Bounds from closed walks for the Hubbard model on a chain with four-rings and six sites per cell at n = 1

Spin-½ electrons move on an infinite one-dimensional lattice with sites A, B, C, D, E and F in each cell. Each cell's bonds, with the far end's cell offset in brackets, are of three types:
  α: A–B, A–E, B–C, C–E, with t = 1
  β: F–D(1), with t = 1
  γ: B–D, B–F, D–E, E–F, with t = 1.5
Coordination numbers are 2 for A and C, 4 for B and E, and 3 for D and F.

  H = −Σ_bonds t T_ij + Σ_sites U d_i,

with T_ij = Σ_σ (c†_iσ c_jσ + h.c.), n_i = n_i↑ + n_i↓ and d_i = n_i↑ n_i↓. Here U = 1. There is n = 1 electron per site, and e is the ground-state energy per site. What do closed walks prove about e and ⟨d⟩?

Bounds are rounded outwards (lower ones down, upper ones up). Gaps come from the printed bounds, as does the percentage after “at least”, which is rounded down.

The Langer–Mattis bound. The lattice is bipartite, so averaging over particle–hole conjugation makes every ⟨n_iσ⟩ = ½. Then b_iσ = (2n_i,−σ − 1)c_iσ has {b, b†} = 1 and ⟨{c, b†}⟩ = 0, so c and b obey Pauli's principle as two orbitals would. Since d = (c†b + b†c)/4 + n_σ/2, H is quadratic in them apart from U/4 per site, and a level ε of the hopping matrix gives the block [[ε, 0.125], [0.125, 0]] for each spin. Filling the negative levels gives
  e ≥ 0.25 − avg √(ε² + 0.0625),
where avg is the mean over that matrix's spectrum. The Fermi sea in a staggered magnetic field ±Δ has ⟨d_i⟩ = ¼ − m_i², m_i being its staggered shift of ⟨n_i↑⟩. With |U|m² ≥ 2Δm − Δ²/|U|,
  e ≤ 0.25 + Δ² − avg √(ε² + Δ²).

At wave number k the levels solve ε⁶ − 14ε⁴ + (9 cos k)ε³ + 4ε² = 0. Let w count the walks of j steps to each site, weighted by the product of their t. Then Σw², averaged over the start, is M_2j = avg ε^2j.
  From A (and likewise C), by j:
    1: 1 on B, E. Σw² = 2.
    2: 3 on D, F; 2 on A, C. Σw² = 26.
    3: 13 on B, E; 3 on F(−1), D(1). Σw² = 356.
    4: 42 on D, F; 26 on A, C; 4.5 on B(−1), E(−1), B(1), E(1). Σw² = 4961.
    5: 178 on B, E; 55.5 on F(−1), D(1); 13.5 on D(−1), F(1); 9 on A(−1), C(−1), A(1), C(1). Σw² = 70217.
    6: 589.5 on D, F; 356 on A, C; 121.5 on B(−1), E(−1), B(1), E(1); 13.5 on F(−2), D(2). Σw² = 1007906.
  From B (and likewise E), by j:
    1: 1.5 on D, F; 1 on A, C. Σw² = 6.5.
    2: 6.5 on B, E; 1.5 on F(−1), D(1). Σw² = 89.
    3: 21 on D, F; 13 on A, C; 2.25 on B(−1), E(−1), B(1), E(1). Σw² = 1240.25.
    4: 89 on B, E; 27.75 on F(−1), D(1); 6.75 on D(−1), F(1); 4.5 on A(−1), C(−1), A(1), C(1). Σw² = 17554.25.
    5: 294.75 on D, F; 178 on A, C; 60.75 on B(−1), E(−1), B(1), E(1); 6.75 on F(−2), D(2). Σw² = 251976.5.
    6: 1240.25 on B, E; 477 on F(−1), D(1); 189 on D(−1), F(1); 121.5 on A(−1), C(−1), A(1), C(1); 10.125 on B(−2), E(−2), B(2), E(2). Σw² ≈ 3662400.
  From D (and likewise F), by j:
    1: 1.5 on B, E; 1 on F(−1). Σw² = 5.5.
    2: 5.5 on D; 4.5 on F; 3 on A, C; 1.5 on B(−1), E(−1). Σw² = 73.
    3: 21 on B, E; 10 on F(−1); 4.5 on D(−1), D(1); 3 on A(−1), C(−1). Σw² = 1040.5.
    4: 73 on D; 67.5 on F; 42 on A, C; 27.75 on B(−1), E(−1); 6.75 on B(1), E(1); 4.5 on F(−2). Σw² = 15064.75.
    5: 294.75 on B, E; 156.25 on F(−1); 87.75 on D(−1), D(1); 55.5 on A(−1), C(−1); 20.25 on F(1); 13.5 on A(1), C(1); 6.75 on B(−2), E(−2). Σw² = 220595.5.
    6: 1040.5 on D; 972 on F; 589.5 on A, C; 477 on B(−1), E(−1); 189 on B(1), E(1); 108 on F(−2); 20.25 on D(−2), D(2); 13.5 on A(−2), C(−2). Σw² ≈ 3261800.
So M_2 = (2 × 2 + 2 × 6.5 + 2 × 5.5)/6 = 14/3, M_4 = (2 × 26 + 2 × 89 + 2 × 73)/6 = 188/3, M_6 = (2 × 356 + 2 × 1240.25 + 2 × 1040.5)/6 = 10547/12, M_8 = (2 × 4961 + 2 × 17554.25 + 2 × 15064.75)/6 = 37580/3, M_10 = 542789/3 and M_12 ≈ 2644000. Numbers marked ≈ are rounded from exact fractions, which the later steps use.

In x = ε², the square root has negative even derivatives and positive odd ones. So Gauss's quadrature overestimates its mean, and Radau's, with an extra node at x = 0, underestimates it.
  One Gauss node, at M_2: e ≥ 0.25 − √(14/3 + 0.0625) ≥ −1.9247.
  One Radau node, at M_4/M_2 = 94/7 with weight M_2²/M_4 = 49/141, and Δ = 0.3: 0.25 + 0.09 − (92/141) × 0.3 − (49/141)√(94/7 + 0.09) gives e ≤ −1.1334.
More nodes are zeros of the orthogonal polynomials P_(j+1) = εP_j − a_j P_(j−1), with a_j = 14/3, 184/21, 9423/10304, ≈5.0208, ≈7.3200, ≈1.3805. An equation with ≈ has rounded coefficients, and the nodes solve the exact one. Each sum is of weight × square root, and its bound is certified from unrounded values.
  Gauss, to M_6: 1472x² − 21113x + 6282 = 0 at 0.30398 and 14.03909; 0.68237 × 0.60538 + 0.31763 × 3.75521 ≈ 1.60586, so e ≥ −1.3559.
  Radau, to M_8, Δ = 0.33: 2792x² − 54064x + 200159 = 0 at 4.98621 and 14.37768; 0.61364 × 0.33000 + 0.09458 × 2.25724 + 0.29178 × 3.80612 ≈ 1.52654, so e ≤ −1.1676.
  Gauss, to M_10: x³ − 26.684x² + 176.68x − 31.239 ≈ 0 at 0.18177, 11.32068 and 15.18148; 0.66348 × 0.49424 + 0.14577 × 3.37390 + 0.19075 × 3.90435 ≈ 1.56449, so e ≥ −1.3145.
  Radau, to M_12, Δ = 0.28: x³ − 28.064x² + 203.41x − 130.21 ≈ 0 at 0.70741, 11.93479 and 15.42222; 0.46642 × 0.28000 + 0.20103 × 0.88646 + 0.17325 × 3.46600 + 0.15930 × 3.93708 ≈ 1.53646, so e ≤ −1.2080.
Walks of 16 steps give −1.3035 ≤ e ≤ −1.2115, and of 24 steps give −1.2844 ≤ e ≤ −1.2165, and of 32 steps give −1.2809 ≤ e ≤ −1.2170, in <0.1 s. By Radau's rule the lower formula is at most −1.2795.

Anderson's bound instead spreads one cell of H − μN over equivalent terms of an operator h on the sites A0 B0 D0 E0 F0 D1, numbered from 1, and takes its lowest level over all particle numbers. Sites are named by position, so B1 is site B of cell 1. The best weights, at μ = 0.5, round to
  h = −4(T_12 + T_14)/2 − T_56 − 2.5(T_23 + T_34)/2 − 3.5(T_25 + T_45)/2 + 2 d_1 + 2(d_2 + d_4)/2 − 0.37 d_3 + 2.3 d_5 + 0.07 d_6 − n_1 − (n_2 + n_4)/2 + 0.18 n_3 − 1.15 n_5 − 0.03 n_6.
With 0, 1, 2, … electrons the lowest levels are about 0.00, −4.90, −9.50, −10.68, −11.48, −11.733, −11.737, −11.741, −11.49, −10.68, −9.50, −4.90, 0.00. The proved minimum gives e ≥ [−11.7406 + 0.5 × 6]/6 ≥ −1.4568. A separate certificate, not shown, has less rounded coefficients, and its own minimum over all particle numbers gives −1.4562.
Below, U varies, and the best bounds' gap is relative to |upper bound|.
U | Langer–Mattis | cluster | upper bound | gap
0.25 | −1.3966 | −1.6077 | −1.3675 | 2.1%
0.5 | −1.3522 | −1.5545 | −1.3152 | 2.8%
1 | −1.2809 | −1.4562 | −1.2170 | 5.3%
2 | −1.1686 | −1.2883 | −1.0504 | 11%
4 | −0.9982 | −1.0309 | −0.8050 | 24%
The cluster is better in no row. At large U the two formulas tend to −(28/3)/|U| and −(14/3)/|U|.

At U = 1, a matrix-product state of bond dimension 100 improves the upper bound to −1.2374, so at least 31% of the gap between the two 32-step bounds lies on the upper side. Thus −1.2809 ≤ e ≤ −1.2374. The lower bound comes from walks of 32 steps, by a separate certificate that is not shown. Since e is concave in U with slope ⟨d⟩, the chord to U = 4 gives ⟨d⟩ ≥ (−0.9982 + 1.2374)/3 ≥ 0.079, and that to U = 0.25 gives ⟨d⟩ ≤ (−1.2374 + 1.3966)/0.75 ≤ 0.213. Uncertified, the 32-step lower bound's slope is 0.128, and the best trial state has 0.168.